35 particles with the inverse-cube repulsion 1/r³ in a periodic 2D cell

35 identical classical particles lie in a periodic cell of area 35, which is a 1 : 2 rectangle. They and their images interact by v(r) = 1/r³. Enclose e₀, the least value of the energy per particle e.

Bounds, including those on the frustration, are rounded outwards (lower ones down, upper ones up). Gaps come from the printed bounds.

The edges are 4.183, 8.367, and the wave exp(2πik·x) with indices (n₁ n₂) has k² = q/70, where q = 4n₁² + n₂². Take Ewald's split v = s + w with s = ∫ exp(−τr²) τ^(1/2) dτ/Γ(3/2) over τ > π, and let a hat denote the Fourier transform. Then e = b + ½ Σ s(r) + ½ Σ m ŵ(k). The first sum is over a particle's partners and images, averaged over particles, and the second over k ≠ 0, with m = |Σ exp(2πik·x)|²/1225. The constant is b = [ŵ(0) − w(0)]/2 = 4.18879. Both sums are nonnegative, so e₀ ≥ 4.188.

A Bravais lattice fits if its reciprocal basis has integer indices with determinant ±35. The best found are:
basis | q | first three r (partners) | ½ Σ s | ½ Σ m ŵ | e, at most
(4 1) (1 9) | 65, 85 | 0.964 (2), 1.102 (2), 1.195 (2) | 0.1921 | 0.1213 | 4.5022
(1 8) (4 −3) | 68, 73 | 0.986 (2), 1.021 (2), 1.336 (2) | 0.1990 | 0.1255 | 4.5133
(3 −5) (4 5) | 61, 89 | 0.934 (2), 1.128 (2), 1.219 (2) | 0.2185 | 0.1345 | 4.5418
(1 7) (5 0) | 53, 100 | 0.87 (2), 1.195 (2), 1.271 (2) | 0.315 | 0.181 | 4.685
The best of 304 numerical descents is lower by 0.0278. A particle's nearest partners average 5.26 at 0.97–1.14, 0.11 at 1.16, 0.11 at 1.18, 0.29 at 1.19–1.21 and 0.11 at 1.28, and its verified energy gives e₀ ≤ 4.4744.

Following Delsarte and Yudin, move a function g(x) = Σ g_k cos(2πk·x)/35 from the first sum to the second. Both stay nonnegative if g lies below s summed over images and g_k ≥ −ŵ(k), and the bound rises by [g₀ − g(0)]/2. Linear programs find g, and Taylor bounds on boxes prove the inequality. Gaps are relative to the 0.286 between b and the upper bound. Unused waves have g_k = 0, so their ½ Σ m ŵ is dropped, which is listed for the best trial on the same scale. The relaxed (dual) optimum can give an unused wave an impossible m ≤ −0.002, and the first with k² < 5.5 is named.
q up to | waves | lower bound | gap | dropped | violated | seconds
20 | 36 | 4.212 | 92% | 39% | m(0 5) = −0.13 | 0.2
45 | 74 | 4.312 | 57% | 38% | m(0 7) = −0.28 | 0.4
73 | 120 | 4.343 | 46% | 27% | m(0 10) = −0.13 | 0.5
153 | 244 | 4.4482 | 9.2% | under 0.1% | m(3 11) = −0.020 | 0.9
233 | 372 | 4.4503 | 8.4% | under 0.1% | m(5 12) = −0.025 | 1.1
349 | 550 | 4.4505 | 8.4% | under 0.1% | m(4 17) = −0.084 | 2.0
So 4.4505 ≤ e₀ ≤ 4.4744.

Some waves of the best certificate, with m averaged over those related by symmetry (uncertified; 0 means zero within the solvers' tolerance):
indices | number | q | k | ŵ | ŵ + g_k | m, relaxed | m, trial
(0 1) | 2 | 1 | 0.120 | 8.41 | 9.03 | 0 | 4×10⁻⁵
(0 2) | 2 | 4 | 0.239 | 5.32 | 5.82 | 0 | 1×10⁻⁵
(1 0) | 2 | 4 | 0.239 | 5.32 | 5.81 | 0 | 4×10⁻⁵
(1 1) | 4 | 5 | 0.267 | 4.73 | 5.19 | 0 | 0.00013
(3 5) | 4 | 61 | 0.934 | 0.103 | 0.019 | 0 | 0.018
(0 8) | 2 | 64 | 0.956 | 0.0865 | 0.0041 | 0 | 0.061
(4 0) | 2 | 64 | 0.956 | 0.0865 | 0.00094 | 0 | 8×10⁻⁵
(2 7) | 4 | 65 | 0.964 | 0.0818 | 0.0068 | 0 | 0.013
(4 1) | 4 | 65 | 0.964 | 0.0818 | 0 | 0.0035 | 0.00097
(1 8) | 4 | 68 | 0.986 | 0.0691 | 0.0024 | 0 | 0.0075
(4 2) | 4 | 68 | 0.986 | 0.0691 | 0 | 0.0094 | 0.0091
(3 6) | 4 | 72 | 1.014 | 0.0554 | 0 | 0.13 | 0.062
(4 3) | 4 | 73 | 1.021 | 0.0524 | 0 | 0.088 | 0.049
(2 8) | 4 | 80 | 1.069 | 0.0357 | 0 | 0.057 | 0.0018
(4 4) | 4 | 80 | 1.069 | 0.0357 | 0 | 0.42 | 0.52
(0 9) | 2 | 81 | 1.076 | 0.0338 | 0 | 0.72 | 0.63
(1 9) | 4 | 85 | 1.102 | 0.0272 | 0 | 0.11 | 0.073
(3 7) | 4 | 85 | 1.102 | 0.0272 | 0 | 0.0056 | 0.024
(4 5) | 4 | 89 | 1.128 | 0.0219 | 0 | 0.31 | 0.25
(2 9) | 4 | 97 | 1.177 | 0.0143 | 0.0093 | 0 | 0.0031
(0 10) | 2 | 100 | 1.195 | 0.0122 | 0.0092 | 0 | 0.00093
Over all waves, and from unrounded values, the trial's ½ Σ (ŵ + g_k) m is 55% of the gap, with 6% from (1 1), and its pairs' s − g is the rest.

The infinite triangular crystal has e = 4.44637. This cell provably frustrates it, by between 0.0041 and 0.029 per particle.